At which order in the interaction does each density-matrix bound fail? Formaldonitrone (H₂CNHO), (8e, 7o)

The model geometry is planar Cs, with these bond lengths in Å: C–N 1.30; N–O 1.24; C–H1 1.08; C–H2 1.08; N–H3 1.03. Angles: O–N–C 129°, H1–C–N 118°, H2–C–N 118°, H3–N–C 115°. Dihedral: H1–C–N–O 0°. H is the Coulomb Hamiltonian of 8 electrons in the 7 active orbitals of a ¹A′ CASSCF/cc-pVDZ solution, with 8 inner orbitals (8 a′) kept full. The orbitals listed are the canonical Hartree–Fock orbitals of this H. This finite model is defined by its integrals in double precision, and its lower bounds say nothing about the continuum.

Orbitals (Cs labels; main atomic weights):
1 (a′): σ(N–O, N–H3); N 2p 29%, O 2p 26%, N 2s 25%
2 (a′): σ(N–O, N–H3); N 2p 51%, O 2p 27%
3 (a″): π(C–N, N–O); N 2p 55%, O 2p 32%
4 (a″): mixed π; O 2p 51%, C 2p 43%
5 (a″): π*(C–N, N–O); C 2p 42%, N 2p 40%
6 (a′): σ*(N–H3); H3 1s 51%, N 2s 18%
7 (a′): σ*(N–O); N 2p 36%, O 2p 35%

The determinant Φ with occupations |2222000⟩ lies at −168.8230 hartree. E is H's lowest singlet eigenvalue, in millihartree (mEh) from there, and −E will be called the correlation energy. Now let F be Φ's Fock operator and H(λ) = F + λ(H − F), with integrals again in double precision. E(λ) is its lowest singlet eigenvalue minus ⟨Φ|H(λ)|Φ⟩. How do the lower bounds on E(λ)/λ² depend on λ?

Energy bounds are rounded outwards (lower ones down, upper ones up). The gaps and percentages that follow come from the printed numbers.

⟨H⟩ is linear in the one- and two-electron density matrices (the moments), so its minimum under conditions that every state obeys is a lower bound, here certified in interval arithmetic. The minimizing moments are called the optimum. With annihilators a, occupations n = a†a and their total N, ⟨B†B⟩ ≥ 0 for any linear combination B of monomials aa (D), a†a† (Q) or a†a (G). For aaa (T1) or a†aa (T2), the three-electron terms cancel in ⟨B†B + BB†⟩ ≥ 0. The moments are spin-invariant, and obey the sum rules ⟨X(N − 8)⟩ = ⟨XS_z⟩ = 0 for X = 1 or a†a.

The orbital energies are −952, −754, −621, −336, 190, 655, 823 mEh. As λ → 0, E/λ² tends to the MP2 energy. In it, moving electrons i,j → a,b gives −c(x² + y² − xy)/Δ, with the repulsion integrals x = (i,a|j,b) and y = (i,b|j,a), the rise Δ in orbital energies, and c = 1, 2 or 4 orderings of the indices. The largest terms are:
4,4 → 5,5: (4,5|4,5) = 135, so −135²/1052 = −17.3
2,3 → 5,7: (2,5|3,7) = 10 and (2,7|3,5) = 86, so −4×(10² + 86² − 10×86)/2388 = −11.1
3,3 → 5,5: (3,5|3,5) = 112, so −112²/1622 = −7.7
1,2 → 6,7: (1,6|2,7) = 87 and (1,7|2,6) = 32, so −4×(87² + 32² − 87×32)/3184 = −7.3
2,2 → 7,7: (2,7|2,7) = 148, so −148²/3154 = −6.9
1,3 → 5,6: (1,5|3,6) = 18 and (1,6|3,5) = 68, so −4×(18² + 68² − 18×68)/2418 = −6.2
1,1 → 6,6: (1,6|1,6) = 130, so −130²/3214 = −5.3
From unrounded integrals, all terms add up to −85.54 (uncertified).

Bounds on E/λ², from above by the numerically exact full-CI state Ψ, with each gap as a share of that correlation energy. Pauli caps each spin orbital at one electron, and – was not solved.
λ | weight of Φ | upper | D+Pauli | DQ | DG | DQG | DQG+T1 | DQG+T1+T2
1/32 | 0.99996 | −86.063 | −79176 (91898%) | −316 (267%) | −93.82 (9.0%) | −89.61 (4.1%) | −86.706 (0.75%) | –
1/16 | 0.99982 | −86.598 | −40054 (46153%) | −318 (267%) | −94.50 (9.1%) | −90.18 (4.1%) | −87.246 (0.75%) | –
1/8 | 0.9993 | −87.7184 | −20492 (23261%) | −321 (266%) | −95.98 (9.4%) | −91.39 (4.2%) | −88.386 (0.76%) | −87.7194 (0.0011%)
1/4 | 0.9969 | −90.1649 | −10706 (11774%) | −329 (265%) | −99.38 (10%) | −94.11 (4.4%) | −90.916 (0.83%) | −90.1712 (0.0070%)
1/2 | 0.9853 | −96.0342 | −5794 (5933%) | −351 (265%) | −107.95 (12%) | −100.83 (5.0%) | −97.155 (1.2%) | −96.0808 (0.049%)
1 | 0.905 | −113.629 | −3305 (2809%) | −425 (274%) | −135.5 (19%) | −121.79 (7.2%) | −116.71 (2.7%) | −114.077 (0.39%)
2 | 0.190 | −190.54 | −2053 (977%) | −805 (322%) | −235.7 (24%) | −208.52 (9.4%) | −200.85 (5.4%) | −193.47 (1.5%)
−1/2 | 0.9907 | −79.0308 | −8931 (11201%) | −305 (286%) | −86.26 (9.1%) | −82.79 (4.8%) | −80.028 (1.3%) | −79.0474 (0.021%)
−1 | 0.963 | −75.3211 | −5059 (6617%) | −317 (321%) | −83.62 (11%) | −80.16 (6.4%) | −77.222 (2.5%) | −75.4181 (0.13%)
seconds at λ = 1 | – | – | 0.03 | 0.04 | 0.07 | 0.08 | 0.2 | 1.3

If a gap in E goes as λᵖ, then doubling λ multiplies the gap in E/λ² by 2ᵖ⁻².
conditions | λ | p
D+Pauli | 1/32 to 1/16 | 2 + log₂(39967.402/79089.937) = 1.0
DQ | 1/32 to 1/16 | 2 + log₂(231.402/229.937) = 2.0
DG | 1/32 to 1/16 | 2 + log₂(7.902/7.757) = 2.0
DQG | 1/32 to 1/16 | 2 + log₂(3.582/3.547) = 2.0
DQG+T1 | 1/32 to 1/16 | 2 + log₂(0.648/0.643) = 2.0
DQG+T1+T2 | 1/4 to 1/2 | 2 + log₂(0.0466/0.0063) = 4.9
To judge by these couplings: D+Pauli fails already at first order; DQ, DG, DQG and DQG+T1 get the second-order (MP2) term wrong; DQG+T1+T2 has an error that falls much faster than λ².

An eigenvalue is the least value of a condition's mean square over B with coefficients of norm 1. These are uncertified, like the moments below (– if above −10⁻⁵).
λ | 1/8 | 1/4 | 1/2 | 1 | 2 | −1/2 | −1
G at the DQ optimum | −0.011 | −0.047 | −0.19 | −0.72 | −2.0 | −0.13 | −0.39
T1 at the DQG optimum | −0.00004 | −0.00018 | −0.00090 | −0.0049 | −0.047 | −0.00051 | −0.0018
T2 at the DQG optimum | −0.00006 | −0.00029 | −0.0013 | −0.0067 | −0.078 | −0.0011 | −0.0043

At λ = 1/4, the DQ optimum violates G, for example on orbitals 1, 2 [σ(N–O, N–H3)]. Take B₁ = a†₂↑a₁↓ and B₂ = a†₁↑a₂↓.
rounded mean of | Ψ | DQ
B₁†B₁ = n₁↓(1−n₂↑) = n₁↓ − n₁↓n₂↑ | 0.0005 | −0.0002
B₂†B₂ = (1−n₁↑)n₂↓ = n₂↓ − n₁↑n₂↓ | 0.0003 | −0.0003
B₁†B₂ = a†₁↓a₂↑a†₁↑a₂↓ = −a†₁↑a†₁↓a₂↓a₂↑ | −0.0002 | −0.0019
The last column's −0.0003 for B₂ is already impossible, and the cross term makes it worse. For B = B₁ + B₂, ⟨B†B⟩ = −0.0002 − 0.0003 − 2×0.0019 = −0.0043, against 0.0004 in Ψ.

At λ = 1/4, the DQG optimum violates T1, for example on orbitals 1, 2 [σ(N–O, N–H3)], 6 [σ*(N–H3)] and 7 [σ*(N–O)]. Take B₁ = a₇↑a₁↓a₁↑ and B₂ = a₆↑a₂↑a₁↓ (braces are anticommutators).
rounded mean of | Ψ | DQG
{B₁†, B₁} = n₁↑n₁↓n₇↑ + (1−n₁↑)(1−n₁↓)(1−n₇↑) = 1 − n₁↑ − n₁↓ − n₇↑ + n₁↑n₁↓ + n₁↑n₇↑ + n₁↓n₇↑ | 0.00050 | 0.00059
{B₂†, B₂} = n₁↓n₂↑n₆↑ + (1−n₁↓)(1−n₂↑)(1−n₆↑) | 0.00025 | 0.00009
{B₁†, B₂} = −[n₁↓ + (1−n₁↓)]a†₁↑a†₇↑a₆↑a₂↑ = −a†₁↑a†₇↑a₆↑a₂↑ | 0.00030 | 0.00030
In the last column the cross term's size exceeds the Cauchy–Schwarz limit √(0.00059×0.00009) = 0.00023. For B = B₁ − 2B₂, ⟨B†B + BB†⟩ = 0.00059 + 4×0.00009 − 4×0.00030 = −0.00025, against 0.00030 in Ψ.

At λ = 1/4, the DQG optimum violates T2, for example on orbitals 1, 2 [σ(N–O, N–H3)], 6 [σ*(N–H3)] and 7 [σ*(N–O)]. Take B₁ = a†₆↓a₇↑a₁↑ and B₂ = a†₆↓a₆↑a₂↑.
rounded mean of | Ψ | DQG
{B₁†, B₁} = n₁↑(1−n₆↓)n₇↑ + (1−n₁↑)n₆↓(1−n₇↑) = n₆↓ − n₁↑n₆↓ + n₁↑n₇↑ − n₆↓n₇↑ | 0.000554 | 0.000569
{B₂†, B₂} = n₂↑n₆↑(1−n₆↓) + (1−n₂↑)(1−n₆↑)n₆↓ | 0.000194 | 0.000109
{B₁†, B₂} = [(1−n₆↓) + n₆↓]a†₁↑a†₇↑a₆↑a₂↑ = a†₁↑a†₇↑a₆↑a₂↑ | −0.000296 | −0.000296
In the last column the cross term's size exceeds the Cauchy–Schwarz limit √(0.000569×0.000109) = 0.000249. For B = B₁ + 2B₂, ⟨B†B + BB†⟩ = 0.000569 + 4×0.000109 − 4×0.000296 = −0.000179, against 0.000146 in Ψ.

At λ = 2, the DQ optimum violates G, for example on orbitals 1 [σ(N–O, N–H3)], 4 [mixed π] and 6 [σ*(N–H3)]. Take B₁ = a†₄↑a₁↓ and B₂ = a†₄↑a₆↓.
rounded mean of | Ψ | DQ
B₁†B₁ = n₁↓(1−n₄↑) = n₁↓ − n₁↓n₄↑ | 0.506 | −0.006
B₂†B₂ = (1−n₄↑)n₆↓ = n₆↓ − n₄↑n₆↓ | 0.060 | −0.028
B₁†B₂ = (1 − n₄↑)a†₁↓a₆↓ | −0.046 | −0.275
The last column's −0.028 for B₂ is already impossible, and the cross term makes it worse. For B = B₁ + B₂, ⟨B†B⟩ = −0.006 − 0.028 − 2×0.275 = −0.584, against 0.474 in Ψ.

At λ = −1, the DG optimum violates Q, for example on orbitals 3 [π(C–N, N–O)] and 5 [π*(C–N, N–O)]. For B = a†₃↑a†₅↑, B†B = (1−n₃↑)(1−n₅↑) = 1 − n₃↑ − n₅↑ + n₃↑n₅↑ has the mean 0.0001 in Ψ, but −0.0012 in that optimum.

The DQ gap is 14 times the DG gap with repulsion (λ = 1), and 29 times it with attraction (λ = −1).